Two coupled potential curves

(a) A particle on the line with two internal states has H = −d²/dx² + [[V₁, C], [C, V₂]] (ħ²/2m = 1), with V₁ = 4x² + x, V₂ = x² − 4x + 4 and C = 2. Enclose its lowest energy E₀.
(b) As in (a), with V₂ = x² − 6x + 4.

Bounds are rounded outwards (lower ones down, upper ones up). Gaps and percentages come from the rounded numbers as printed.

(a) Each channel obeys −d²/dx² ≥ W′ − W² with a W of its own. So with Uᵢ = Vᵢ + Wᵢ′ − Wᵢ², H ≥ E if U₁ > E and (U₁ − E)(U₂ − E) ≥ C² everywhere.

The uncoupled oscillators' W₁ = 2x + 1/4 and W₂ = x − 2 give the constants 31/16 and 1, so E₀ ≥ 47/32 − √((15/32)² + 4) = 47/32 − √4321/32 > −0.59.

Take W₁ = 4x/3 and W₂ = 2x/3 − 1, and E = 1/8. Then
  U₁ − E = 20x²/9 + x + 29/24 = (20/9)(x + 9/40)² + 263/240
  U₂ − E = 5x²/9 − 8x/3 + 85/24
  (U₁ − E)(U₂ − E) − C² = 100x⁴/81 − 145x³/27 + 47x²/8 + 23x/72 + 161/576 = (100/81)(x² − 87x/40 − 1/16)² + (245/1296)(x − 3/70)² + 7111/25920
so E₀ ≥ 1/8 > 0.12.

Upper bound. Put exp(−a(x − bᵢ)²/2) in channel i, with overlap exp(−a(b₁ − b₂)²/4). For a = 1, b₁ = 1/4 and b₂ = 3/2, the channels' energies are 1/2 + 2 + 1/2 = 3 and 1/2 + 1/2 + 1/4 = 5/4, and their coupling is 2e^(−25/64). So E₀ ≤ 17/8 − √((7/8)² + 4e^(−25/32)) < 0.52.

So 0.12 ≤ E₀ ≤ 0.52, a gap of 31% of the height above the lower adiabatic curve's minimum (1.27). Numerically (uncertified) E₀ ≈ 0.439. On the same scale the lower bounds −0.59 and 0.12 miss it by 81% and 25%, and the upper by 6.4%.

(b) The uncoupled oscillators' W₁ = 2x + 1/4 and W₂ = x − 3 give the constants 31/16 and −4, so E₀ ≥ −33/32 − √((95/32)² + 4) > −4.611.

Take W₁ = W₂ = 2x/3 − 23/12, and E = −9/2. Then
  U₁ − E = 32x²/9 + 32x/9 + 215/144 = (32/9)(x + 1/2)² + 29/48
  U₂ − E = 5x²/9 − 31x/9 + 791/144
  (U₁ − E)(U₂ − E) − C² = 160x⁴/81 − 832x³/81 + 3505x²/432 + 18647x/1296 + 87121/20736 = (160/81)(x² − 13x/5 − 7/5)² + (629/2160)(x + 1/74)² + 9371/28416
so E₀ ≥ −9/2 = −4.5.

For a = 1, b₁ = 2 and b₂ = 3, the channels' energies are 1/2 + 2 + 18 = 41/2 and 1/2 + 1/2 − 5 = −4, and their coupling is 2e^(−1/4). So E₀ ≤ 33/4 − √((49/4)² + 4e^(−1/2)) < −4.098.

So −4.500 ≤ E₀ ≤ −4.098, a gap of 41% of the height above the lower adiabatic curve's minimum (0.985). Numerically (uncertified) E₀ ≈ −4.1064. On the same scale the lower bounds −4.611 and −4.500 miss it by 51% and 40%, and the upper by 0.85%.